Moment hierarchy for the spin-1/2 XY model on the rhombus-decorated diamond lattice

Spins 1/2 with Pauli matrices X, Y, Z sit on the infinite diamond lattice with every bond replaced by two paths of two bonds. Its 3D cell has ten sites (A1, A2, B1 to B8), and B7(0,0,−1) is B7 shifted by (0,0,−1) cells. Each cell's 16 bonds are equivalent, with J = 1: A1–B1, A1–B2, A1–B3, A1–B4, A1–B5, A1–B6, A1–B7(0,0,−1), A1–B8(0,1,0), A2–B1, A2–B2, A2–B3(0,−1,0), A2–B4(0,0,1), A2–B5(−1,0,0), A2–B6(−1,0,0), A2–B7, A2–B8.
H = Σ J (XᵢXⱼ + YᵢYⱼ) counts each bond once. Bound the ground-state energy per site, e.

Bounds and proved ranges are rounded outwards (lower ends down, upper ends up). Gaps and percentages come from the printed numbers.

Let t be the mean of ⟨XX + YY⟩ over the bonds. Then e = 1.6 t. Averaged over spin rotations about z, a bond has ⟨XX⟩ = ⟨YY⟩ = t/2. Squares give a first bound. Products are symmetrized, so that anticommuting strings cancel, and a string outside H is bounded by ±1.
Call A1 site 0 and B1, B2, B3, B4, B5, B6, B7(0,0,−1), B8(0,1,0) sites 1 to 8, with T₁ = X₀X₁+X₀X₂+X₀X₃+X₀X₄+X₀X₅+X₀X₆+X₀X₇+X₀X₈+Y₀Y₁+Y₀Y₂+Y₀Y₃+Y₀Y₄+Y₀Y₅+Y₀Y₆+Y₀Y₇+Y₀Y₈. For V = 12 + T₁,
  0 ≤ V² = 144 + 24T₁ + T₁².
On average T₁ = 8t and T₁² ≤ 144, so 192t ≥ −288.
Multiplying by 0.008333 gives e ≥ −2.39991 + R, with the remainder R = 0.00007 t (rounded away from zero). Since t ≥ −2, R ≥ −0.00014. So e ≥ −2.4001.

Any state bounds e from above. These repeat a unit along the given cell vectors, perhaps with commuting or disjoint gates on top, so that interval arithmetic can evaluate them on the infinite lattice.
optimized unit | repeated by | e ≤
ten unentangled spins | (1,0,0) (0,1,0) (0,0,1) | −1.6 + 10⁻⁶
ten spins with 16 commuting gates exp(−iθSᶻSᶻ), one a bond, in local axes | (1,0,0) (0,1,0) (0,0,1) | −1.7008
one 11-site and one 9-site cluster | (1,0,0) (0,1,2) (0,1,0) | −1.6667
one 10-site cluster joined by two 4-site gates | (1,0,0) (0,1,0) (0,0,1) | −1.7057

The matrix ⟨P†Q⟩ over any list of operators is positive semidefinite in every state. A ground state averaged over symmetries keeps its energy, so entries can be equated under translations and 96 point operations, and many vanish or coincide by spin symmetries and time reversal. Optimizing over the remaining entries, or moments, is a semidefinite program, whose dual certificate is verified in interval arithmetic. Lists are centred on A1 and B1, with 1 included, and reach is the sum of an operator's sites' distances from the centre, in bonds. For example, with A1, B1, B2, B3 as sites 0 to 3, the matrix's real part includes
P \ Q | X₀ | X₁ | X₂ | iZ₀Y₂ | iZ₀Y₃
X₀ | 1 | (1/2)t | (1/2)t | (1/2)t | (1/2)t
X₁ | (1/2)t | 1 | ⟨X₁X₂⟩ | 0 | 0
X₂ | (1/2)t | ⟨X₁X₂⟩ | 1 | −⟨Z₀Z₂⟩ | 0
iZ₀Y₂ | (1/2)t | 0 | −⟨Z₀Z₂⟩ | 1 | ⟨Y₂Y₃⟩
iZ₀Y₃ | (1/2)t | 0 | 0 | ⟨Y₂Y₃⟩ | 1

rung | operators added (how many at each centre) | moments | e ≥ | relative gap to −1.7057 | seconds
1 | X, Y, Z to reach 1 (27+9); H's own bond strings to reach 1 (16+4) | 10 | −2.2628 | 33% | <0.1
2 | X, Y, Z to reach 5 (363+228); H's own bond strings to reach 7 (128+128) | 258 | −2.2628 | 33% | 0.7
3 | other Pauli strings on bonds to reach 5 (280+196) | 465 | −1.7676 | 3.6% | 2
4 | products of spins two steps apart to reach 2 (288+126) | 997 | −1.7305 | 1.5% | 4
5 | X, Y, Z to reach 6 (435+516); other Pauli strings on bonds to reach 7 (448+448); products of spins two steps apart to reach 4 (720+558) | 2826 | −1.7281 | 1.3% | 35

Starting from rung 4's −1.7305, each group of operators is either dropped or extended by one shell, and the extensions' gains were used to choose rung 5:
operators | e ≥ if dropped | next reach (how many) | moments | e ≥ if extended
X, Y, Z | −1.7530 | 6 (435+516) | 1077 | −1.7295
H's own bond strings | −1.7309 | 9 (272+200) | 1270 | −1.7305
other Pauli strings on bonds | −1.7377 | 7 (448+448) | 1459 | −1.7301
products of spins two steps apart | −1.7676 | 4 (720+558) | 2140 | −1.7301
Dropping products of spins two steps apart costs most, 0.0371 or 150% of that rung's gap. Of the extensions that were run, that of X, Y, Z gains most, 0.001 or 4.0% of that rung's gap. Adding other Pauli strings on bonds gained 0.4952 at first, but only 0.0072 of that is lost by dropping them now.

Rung 5 raises the −2.4001 worked out above to −1.7281, with a separate certificate that isn't printed. So −1.7281 ≤ e ≤ −1.7057, which is 0.1057 to 0.1281 below the unentangled state's −1.6. Quantum Monte Carlo on 640 sites at temperature 1/10 gives an uncertified −1.7180 ± 0.0005, 45% of the way from the lower bound to the upper. Minimizing and maximizing a mean under rung 4 and e ≤ −1.7057 bounds it too.
symmetry-averaged mean | rung 5, uncertified | proved range
XX on A1–A2 (2 steps) | 0.437 | 0.355 to 0.502
XX on A1–B7 (3 steps) | −0.446 | −0.496 to −0.375
XX on A1–A1(1,0,0) (4 steps) | 0.410 | 0.286 to 0.511